Hydrogen in a hard sphere with a field gradient and an electric field

In atomic units and without spin, H = ½p² − 1/r − 0.04(2z² − x² − y²) + 0.1z in the continuum ball r < 3, with ψ = 0 at its wall. Enclose E, the lowest level with L_z = 0. Levels are counted within that sector.

Bounds are rounded outwards (lower ones and floors down, upper ones up). Gaps come from the printed numbers.

Split off U = −0.04(2z² − x² − y²) + 0.1z, which is at least −0.72 − 0.3 = −1.02 in the ball. The rest separates, and local energies bound its first levels:
level | orbital | at least | with U = −1.02
1 | 1s | −0.424 | −1.444
2 | 2p | 0.481 | −0.539
3 | 2s | 1.111 | 0.091
4 | 3d | 1.292 | 0.272
5 | 4f | 2.203 | 1.183

Try f = (3 − r)Y(0, 0), where Y(ℓ, m) are normalized spherical harmonics with Condon–Shortley signs.
  (2z² − x² − y²)Y(0, 0) = r²[(2√5/5)Y(2, 0)], and ⟨r²⟩ = 18/7.
  zY(0, 0) = r[(√3/3)Y(1, 0)], and ⟨r⟩ = 3/2.
With ⟨½p²⟩ = 5/9 and ⟨1/r⟩ = 5/6, E ≤ 5/9 − 5/6 ≤ −0.277, and the variance is 0.3141. Temple's bound E ≥ ⟨H⟩ − variance/(ρ − ⟨H⟩) needs a floor ρ under level 2 but above ⟨H⟩, and −0.539 is too low.

To raise it, replace U by sU − 1.02(1 − s), so that every level rises with s. A floor ρ for one level then stays valid at larger s. There, each negative root of (H − ρ)v = μ(H − ρ)²v in a basis gives a floor ρ + 1/μ for one of the levels below (Lehmann). With 105 polynomials, and each s chosen beforehand from their Ritz values:
s | floor used | new floors, from level 1 | seconds, given the matrices
0.85 | 1.183 for level 5 | −0.585, 0.230, 0.905, 1.115 | 0.005
1 | 1.115 for level 4 | −0.436, 0.362, 1.041 | 0.005
With ρ = 0.362 as the floor for level 2, the single function f gives about −0.2778 − 0.3141/0.6398, so E ≥ −0.77. Two orthogonal functions, each normalized, do better:
function | row of H | row of H² | coefficient
(3 − r)Y(0, 0) | −0.278, 0.441 | 0.3913, 0.5087 | 5
(3 − r)(r − 3/2)Y(0, 0) | 0.441, 1.167 | 0.5087, 3.1415 | −1
That mixture has ⟨H⟩ ≈ −10.193/26 ≈ −0.392, ⟨H²⟩ ≈ 7.837/26 ≈ 0.3014 and variance 0.148, so −0.59 ≤ E ≤ −0.39.

Lehmann's lower bound is Temple's for the best mixture. Here it and Ritz's upper bound use polynomials in r, x, y and z that vanish at the wall, and Δ ≈ 0.798 is the distance to level 2.
degree | functions | Lehmann from 0.362 | Ritz | gap/Δ | seconds, given the matrices
1 | 1 | −0.77 | −0.27 | 0.63 | 0.003
2 | 3 | −0.59 | −0.40 | 0.24 | 0.006
3 | 6 | −0.457 | −0.433 | 0.030 | 0.006
4 | 10 | −0.4364 | −0.4351 | 0.0016 | 0.004
5 | 15 | −0.435286 | −0.435223 | 7.9e-5 | 0.005
7 | 28 | −0.43522805 | −0.43522777 | 3.5e-7 | 0.006
The first floor, −0.539, is below E itself.

The best function has ⟨2z² − x² − y²⟩ ≈ 0.240 (f has 0) and ⟨z⟩ ≈ −0.152 (f has 0), and its largest weights are 0.9878 on Y(0, 0), 0.0093 on Y(1, 0), 0.0028 on Y(2, 0), 4.0e-5 on Y(3, 0) and 4.4e-6 on Y(4, 0) (uncertified).

Scaling the applied fields:
factor | steps in s | level 2's floor before | after | lower | upper
0.1 | 1 | 0.379 | 0.471 | −0.42407 | −0.42406
0.3 | 1 | 0.175 | 0.450 | −0.42486 | −0.42485
0.7 | 1 | −0.233 | 0.340 | −0.42918 | −0.42917
1 | 2 | −0.539 | 0.362 | −0.43523 | −0.43522
1.3 | 3 | −0.845 | 0.318 | −0.44425 | −0.44424